Temple and Schur bounds for Ni₃Cr₂ as a bow tie

Sites 1, 2, 3 are Ni²⁺ (s = 1); sites 4, 5 are Cr³⁺ (s = 3/2). H = Σ J Sᵢ·Sⱼ over 6 bonds (model values, cm⁻¹):
J = 12 on 1–3, 4–5
J = 10 on 1–2, 2–3
J = −5 on 1–5
J = −4 on 1–4
Bound E(S), the lowest energy of total spin S, and find the ground state's spin.

Bounds are rounded outwards (lower ones down, upper ones up), and the squared elements w and the terms of Schur's sum are rounded up. Errors and differences come from the printed numbers.

With S(…) summing spins, H is H₀ = 12 S₁·S₃ + 10 S(1,3)·S₂ + 12 S₄·S₅ plus V = −4 S₁·S₄ − 5 S₁·S₅. If S(1,3), S(1,2,3) and S(4,5) have spins a, b and c, H₀ has Kambe's levels ε = a(a+1) + 5 b(b+1) + 6 c(c+1) − 79. Piece by piece,
  −4 S₁·S₄ ≥ −4×1×(3/2) = −6
  −5 S₁·S₅ ≥ −5×1×(3/2) = −7.5
So V ≥ −6 − 7.5 = −13.5.

By Weyl, a sector's nth level is at least its nth ε − 13.5; ρ is this bound for n = 2. Its first Kambe state has ⟨H⟩ = η ≥ E, where each bond of V adds J × projection factors × the dot product of the groups it joins. V's squared elements w to other states follow from 6j symbols, and only nonzero ones are listed. Temple gives E ≥ η − Σw/(ρ − η) if η < ρ. The Schur complement gives E ≥ L if L < ρ and Σ w/(ε − 13.5 − L) ≤ η − L.

S = 0, 7 multiplets: (a, b, c) = (1, 0, 0) at ε = −77, (0, 1, 1) at −57, (1, 1, 1) at −55, (2, 1, 1) at −51, …
  η = −77 + 0 + 0 = −77, and ρ = −70.5.
  To (0, 1, 1) at −57: w = (−4 + 5)²×5/6 < 0.8334
  To (1, 1, 1) at −55: w = (−4 + 5)²×5/8 = 0.625
  To (2, 1, 1) at −51: w = (−4 + 5)²×25/24 < 1.042
  Temple: E ≥ −77 − 2.5004/6.5 ≥ −77.3847.
  Schur: L = −77.2758 works, as 0.8334/6.7758 + 0.625/8.7758 + 1.042/12.7758 ≤ 0.123 + 0.07122 + 0.08157 = 0.27579 ≤ 0.2758.

S = 1, 18 multiplets: (a, b, c) = (0, 1, 0) at ε = −69, (1, 1, 0) at −67, (1, 0, 1) at −65, (2, 1, 0) at −63, …
  η = −69 + 0 + 0 = −69, and ρ = −80.5.
  To (1, 0, 1) at −65: w = (−4 + 5)²×5/18 < 0.2778
  To (1, 1, 1) at −55: w = (−4 + 5)²×5/6 < 0.8334
  To (1, 2, 1) at −35: w = (−4 + 5)²×25/18 < 1.389
  Temple fails, as η ≥ ρ.
  Schur: L = −80.5001 works, as 0.2778/2.0001 + 0.8334/12.0001 + 1.389/32.0001 ≤ 0.1389 + 0.06945 + 0.04341 = 0.25176 ≤ 11.5001. Only L < ρ stops L from rising, although V doesn't couple the first state to the second.

S = 2, 21 multiplets: (a, b, c) = (0, 1, 1) at ε = −57, (1, 1, 1) at −55, (2, 1, 1) at −51, (1, 2, 0) at −47, …
  η = −57 + 0 + 0 = −57, and ρ = −68.5.
  To (1, 1, 1) at −55: w = (−4 − 5)²×1/12 = 6.75
  To (1, 2, 0) at −47: w = (−4 + 5)²×5/6 < 0.8334
  To (1, 0, 2) at −41: w = (−4 + 5)²×4/15 < 0.2667
  To (1, 2, 1) at −35: w = (−4 − 5)²×1/4 = 20.25
  To (1, 1, 2) at −31: w = (−4 + 5)²×3/5 = 0.6
  To (1, 2, 2) at −11: w = (−4 + 5)²×7/15 < 0.4667
  Temple fails, as η ≥ ρ.
  Schur: L = −69.1147 works, as 6.75/0.6147 + 0.8334/8.6147 + 0.2667/14.6147 + 20.25/20.6147 + 0.6/24.6147 + 0.4667/44.6147 ≤ 10.98097 + 0.09675 + 0.01825 + 0.98231 + 0.02438 + 0.01047 = 12.11313 ≤ 12.1147.

Diagonalization certifies −77.091517 ≤ E(0) ≤ −77.091516. Errors from that upper end, relative to η − E ≈ −77 + 77.091516 = 0.091516, with Schur and Ritz keeping the lowest Kambe states exactly:
  Weyl: ≥ −90.5 (14652%)
  Temple: ≥ −77.3847 (320%)
  1 state: ≥ −77.2758 (201%), ≤ −77 (100%)
  2 states: ≥ −77.1657 (81%), ≤ −77.0415 (55%)
  3 states: ≥ −77.1516 (66%), ≤ −77.0549 (40%)
  5 states: ≥ −77.091528 (0.013%), ≤ −77.091491 (0.027%)
Second-order perturbation theory, −77 − 0.8334/20 − 0.625/22 − 1.042/26 ≈ −77.1102, is too low by 20% of η − E.

For other spins Weyl gives E(3) ≥ −48.5 from (1, 2, 1), E(4) ≥ −24.5 from (1, 2, 2), E(5) ≥ 9.5 from (2, 3, 2), and no less for the rest. That leaves S = 0 and 1 open. With every sector diagonalized, E(0) ≤ −77.091516 and any other spin has E ≥ −69.14436, so 0 is lowest, by at least 7.947156 cm⁻¹.